Temple and Schur bounds for Cu₆ as a centred wheel with 5 spokes

All 6 sites are Cu²⁺ (s = 1/2). H = Σ J Sᵢ·Sⱼ over 10 bonds (model values, cm⁻¹):
J = 30 on 1–6, 2–6, 3–6, 4–6, 5–6
J = 20 on 1–2, 1–5, 2–3, 3–4, 4–5
Bound E(S), the lowest energy of total spin S, and find the ground state's spin.

Bounds are rounded outwards (lower ones down, upper ones up), and the squared elements w and the terms of Schur's sum are rounded up. Errors and differences come from the printed numbers.

With S(…) summing spins, H is H₀ = 20 S(1,4)·S₅ + 20 S₂·S₃ + 30 S(1…5)·S₆ plus V = 20 S₁·S₂ + 20 S₃·S₄. If S(1,4), S(1,4,5), S(2,3) and S(1…5) have spins a, b, c and d, H₀ has Kambe's levels ε = −10 a(a+1) + 10 b(b+1) + 10 c(c+1) − 15 d(d+1) + 15 S(S+1) − 33.75. Piece by piece,
  20 S₁·S₂ ≥ −20×(1/2)×(1/2 + 1) = −15
  20 S₃·S₄ ≥ −20×(1/2)×(1/2 + 1) = −15
So V ≥ −15 − 15 = −30.

By Weyl, a sector's nth level is at least its nth ε − 30; ρ is this bound for n = 2. Its first Kambe state has ⟨H⟩ = η ≥ E, where each bond of V adds J × projection factors × the dot product of the groups it joins. V's squared elements w to other states follow from 6j symbols, and only nonzero ones are listed. Temple gives E ≥ η − Σw/(ρ − η) if η < ρ. The Schur complement gives E ≥ L if L < ρ and Σ w/(ε − 30 − L) ≤ η − L.

S = 0, 5 multiplets: (a, b, c, d) = (1, 1/2, 0, 1/2) at ε = −57.5, (0, 1/2, 0, 1/2) at −37.5, (1, 1/2, 1, 1/2) at −37.5, (0, 1/2, 1, 1/2) at −17.5, …
  η = −57.5 + 0 + 0 = −57.5, and ρ = −67.5.
  To (0, 1/2, 1, 1/2) at −17.5: w = (20 + 20)²×1/16 = 100
  Temple fails, as η ≥ ρ.
  Schur: L = −67.51 works, as 100/20.01 ≤ 4.998 ≤ 10.01. Only L < ρ stops L from rising, although V doesn't couple the first state to the second.

S = 1, 9 multiplets: (a, b, c, d) = (1, 1/2, 1, 3/2) at ε = −52.5, (1, 3/2, 0, 3/2) at −42.5, (0, 1/2, 1, 3/2) at −32.5, (1, 1/2, 0, 1/2) at −27.5, …
  η = −52.5 + 20×(2/3)×(1/2)×(1/2) + 20×(1/2)×(2/3)×(1/2) = −275/6, between −45.834 and −45.833, and ρ = −72.5.
  To (1, 3/2, 1, 3/2) at −22.5: w = (20 + 20)²×5/144 < 55.56
  Temple fails, as η ≥ ρ.
  Schur: L = −72.51 works, as 55.56/20.01 ≤ 2.777 ≤ 26.676. Only L < ρ stops L from rising, although V doesn't couple the first state to the second.

S = 2, 5 multiplets: (a, b, c, d) = (1, 3/2, 1, 5/2) at ε = −37.5, (1, 1/2, 1, 3/2) at 7.5, (1, 3/2, 0, 3/2) at 17.5, (0, 1/2, 1, 3/2) at 27.5, …
  η = −37.5 + 20×(1/3)×(1/2)×(3/2) + 20×(1/2)×(1/3)×(3/2) = −27.5, and ρ = −22.5.
  Every w vanishes, so E = η.

Diagonalization certifies −59.86068 ≤ E(0) ≤ −59.86067. Errors from that upper end, relative to η − E ≈ −57.5 + 59.86067 = 2.36067, with Schur and Ritz keeping the lowest Kambe states exactly:
  Weyl: ≥ −87.5 (1171%)
  1 state: ≥ −67.51 (324%), ≤ −57.5 (100%)
  3 states: ≥ −63.69 (162%), ≤ −57.50 (100%)
  4 states: ≥ −61.83 (83%), ≤ −59.86067 (<0.01%)
Second-order perturbation theory, −57.5 − 100/40 ≈ −60.00, is too low by 5.9% of η − E.

For other spins Weyl gives E(3) ≥ 22.5 from (1, 3/2, 1, 5/2). That leaves S = 0 and 1 open. With every sector diagonalized, E(0) ≤ −59.86067 and any other spin has E ≥ −48.681, so 0 is lowest, by at least 11.17967 cm⁻¹.